Ternary alloy on the triangular bilayer: how to share the energy among clusters

The infinite triangular bilayer consists of the integer points (x, y, z) with z = 0 or 1, with metric R² = x² + xy + y² + z². Each site holds an atom X, Y or Z. An X or Y has the energy −μ, and a pair of them has V, labelled by its symmetry class and species. Z has no energy.

class | R² | example | pairs per site
1 | 1 | (0,0,0) to (1,0,0), Δz = 0 | 3
1′ | 1 | (0,0,0) to (0,0,1), Δz = ±1 | 1/2

Bound the ground-state energy per site, E₀, for (V₁_XX, V₁_YY, V₁_XY, V₁′_XX, V₁′_YY, V₁′_XY, μ_X, μ_Y) = (6, 1, 1, 1, 5, −4, 6, 8), (5, 4, −1, 2, −4, −2, 2, 2) and (6, 6, −1, 6, 1, 4, 3, 8).

With θ and P the fractions of sites and of ordered pairs that hold those species, the energy per site is E = 3V₁_XX P₁_XX + 3V₁_YY P₁_YY + 6V₁_XY P₁_XY + (1/2)V₁′_XX P₁′_XX + (1/2)V₁′_YY P₁′_YY + V₁′_XY P₁′_XY − μ_X θ_X − μ_Y θ_Y. If a cluster's energy ε averages to E over its symmetry images, then E₀ ≥ min ε. Equal shares divide each coefficient by the number of such terms in the cluster. Optimized shares, from a linear program, move weight between terms that are congruent under the lattice's symmetries. Consistent marginals also allow differences of congruent products that are not in H, which average to zero too. Every bound is checked exactly on all states. The clusters need not be nested, and a site's letter also stands for its value.

sites | cluster | terms in θ_X, θ_Y, P₁_XX, P₁_YY, P₁_XY, P₁′_XX, P₁′_YY, P₁′_XY | states up to symmetry
4 | a (0,0,0), b (1,0,0), c (0,0,1), d (1,0,1) | 4, 4, 2, 2, 4, 2, 2, 4 | 27
6 | a (0,0,0), b (1,0,0), c (0,1,0), d (0,0,1), e (1,0,1), f (0,1,1) | 6, 6, 6, 6, 12, 3, 3, 6 | 92
8 | a (0,0,0), b (1,0,0), c (0,1,0), d (1,1,0), e (0,0,1), f (1,0,1), g (0,1,1), k (1,1,1) | 8, 8, 10, 10, 20, 4, 4, 8 | 1053

The 4-site cluster can be checked by hand. The table below lists its states up to symmetry, with their sums of the terms in θ_X, θ_Y, P₁_XX, P₁_YY, P₁_XY, P₁′_XX, P₁′_YY, P₁′_XY, and their energies.
For (6, 1, 1, 1, 5, −4, 6, 8), equal shares for (θ_X, θ_Y, P₁_XX, P₁_YY, P₁_XY, P₁′_XX, P₁′_YY, P₁′_XY) are (−3/2, −2, 9, 3/2, 3/2, 1/4, 5/4, −1), which gives ε₁ ≥ −6.
For (5, 4, −1, 2, −4, −2, 2, 2), equal shares are (−1/2, −1/2, 15/2, 6, −3/2, 1/2, −1, −1/2), which gives ε₂ ≥ −6.
For (6, 6, −1, 6, 1, 4, 3, 8), equal shares are (−3/4, −2, 9, 9, −3/2, 3/2, 1/4, 1), which gives ε₃ ≥ −27/4.

abcd | sums of its terms | 4ε₁ | 2ε₂ | 4ε₃
ZZZZ | 0, 0, 0, 0, 0, 0, 0, 0 | 0 | 0 | 0
ZZZX | 1, 0, 0, 0, 0, 0, 0, 0 | −6 | −1 | −3
ZZZY | 0, 1, 0, 0, 0, 0, 0, 0 | −8 | −1 | −8
ZZXX | 2, 0, 1, 0, 0, 0, 0, 0 | 24 | 13 | 30
ZZXY | 1, 1, 0, 0, 1, 0, 0, 0 | −8 | −5 | −17
ZZYY | 0, 2, 0, 1, 0, 0, 0, 0 | −10 | 10 | 20
ZXZX | 2, 0, 0, 0, 0, 1, 0, 0 | −11 | −1 | 0
ZXZY | 1, 1, 0, 0, 0, 0, 0, 1 | −18 | −3 | −7
ZXXZ | 2, 0, 0, 0, 0, 0, 0, 0 | −12 | −2 | −6
ZXXX | 3, 0, 1, 0, 0, 1, 0, 0 | 19 | 13 | 33
ZXXY | 2, 1, 0, 0, 1, 0, 0, 1 | −18 | −7 | −16
ZXYZ | 1, 1, 0, 0, 0, 0, 0, 0 | −14 | −2 | −11
ZXYX | 2, 1, 0, 0, 1, 1, 0, 0 | −13 | −5 | −14
ZXYY | 1, 2, 0, 1, 0, 0, 0, 1 | −20 | 8 | 21
ZYZY | 0, 2, 0, 0, 0, 0, 1, 0 | −11 | −4 | −15
ZYXX | 2, 1, 1, 0, 0, 0, 0, 1 | 12 | 11 | 26
ZYXY | 1, 2, 0, 0, 1, 0, 1, 0 | −11 | −8 | −24
ZYYZ | 0, 2, 0, 0, 0, 0, 0, 0 | −16 | −2 | −16
ZYYX | 1, 2, 0, 0, 1, 0, 0, 1 | −20 | −7 | −21
ZYYY | 0, 3, 0, 1, 0, 0, 1, 0 | −13 | 7 | 13
XXXX | 4, 0, 2, 0, 0, 2, 0, 0 | 50 | 28 | 72
XXXY | 3, 1, 1, 0, 1, 1, 0, 1 | 13 | 8 | 23
XXYY | 2, 2, 1, 1, 0, 0, 0, 2 | 6 | 21 | 58
XYXY | 2, 2, 0, 0, 2, 1, 1, 0 | −10 | −11 | −27
XYYX | 2, 2, 0, 0, 2, 0, 0, 2 | −24 | −12 | −26
XYYY | 1, 3, 0, 1, 1, 0, 1, 1 | −17 | 2 | 8
YYYY | 0, 4, 0, 2, 0, 0, 2, 0 | −10 | 16 | 42

For (6, 1, 1, 1, 5, −4, 6, 8), take species Z at (0,0,0); species X at (1,0,0), (0,1,1); otherwise species Y, with periods (1,1,0), (−1,2,0) (6-site cell). Its moments (θ_X, θ_Y, P₁_XX, P₁_YY, P₁_XY, P₁′_XX, P₁′_YY, P₁′_XY) are (1/3, 1/2, 0, 1/6, 1/4, 0, 0, 1/3), so E₀ ≤ −16/3. The table gives a lowest state of each cluster under equal shares, and its lower bounds. Gaps, in brackets, are relative to the ordering energy (a uniformly random configuration’s energy minus this one’s), −16/9 + 16/3 = 32/9. Consistent marginals gain nothing over optimized shares on these clusters. An entry “same” repeats the bound to its left.

sites | lowest state | equal | optimized
4 | XYYX | −6 (19%) | same
6 | ZXYYYX | −16/3 | same
8 | XZYXYYXY | −113/20 (8.9%) | −16/3

So E₀ = −16/3. On 8 sites equal shares pick XZYXYYXY, which, averaged over the cluster's symmetries, gives ⟨bˣ⟩ = 1/4 but ⟨aˣ⟩ = 1/2 (aˣ is 1 if a holds X, and otherwise 0), although these are congruent.

For (5, 4, −1, 2, −4, −2, 2, 2), take species Y at (0,0,0), (1,0,1); species X at (1,0,0), (0,0,1); otherwise species Z, with periods (1,1,0), (−1,2,0) (6-site cell). Its moments are (1/3, 1/3, 0, 0, 1/6, 0, 0, 1/3), so E₀ ≤ −3. Gaps, in brackets, are relative to the ordering energy, 2/3 + 3 = 11/3. Consistent marginals gain nothing over optimized shares on these clusters.

sites | lowest state | equal | optimized
4 | XYYX | −6 (82%) | same
6 | ZXYZYX | −3 | same
8 | YZXYYXZY | −37/10 (19%) | −3

So E₀ = −3. On 8 sites equal shares pick YZXYYXZY, which gives ⟨bʸ⟩ = 0 but ⟨aʸ⟩ = 1.

For (6, 6, −1, 6, 1, 4, 3, 8), take species Y at (0,0,0), (0,0,1); species X at (1,0,0), (0,1,1); otherwise species Z, with periods (1,1,0), (−1,2,0) (6-site cell). Its moments are (1/3, 1/3, 0, 0, 1/6, 0, 1/3, 0), so E₀ ≤ −9/2. Gaps, in brackets, are relative to the ordering energy, 1/2 + 9/2 = 5. Consistent marginals gain nothing over optimized shares on these clusters.

sites | lowest state | equal | optimized
4 | XYXY | −27/4 (45%) | same
6 | ZXYXZY | −9/2 | same
8 | YZXYYXZY | −57/10 (24%) | −9/2

So E₀ = −9/2.

The linear programs for the two largest clusters took 0.05 s on 6 sites and 0.5 s on 8 sites.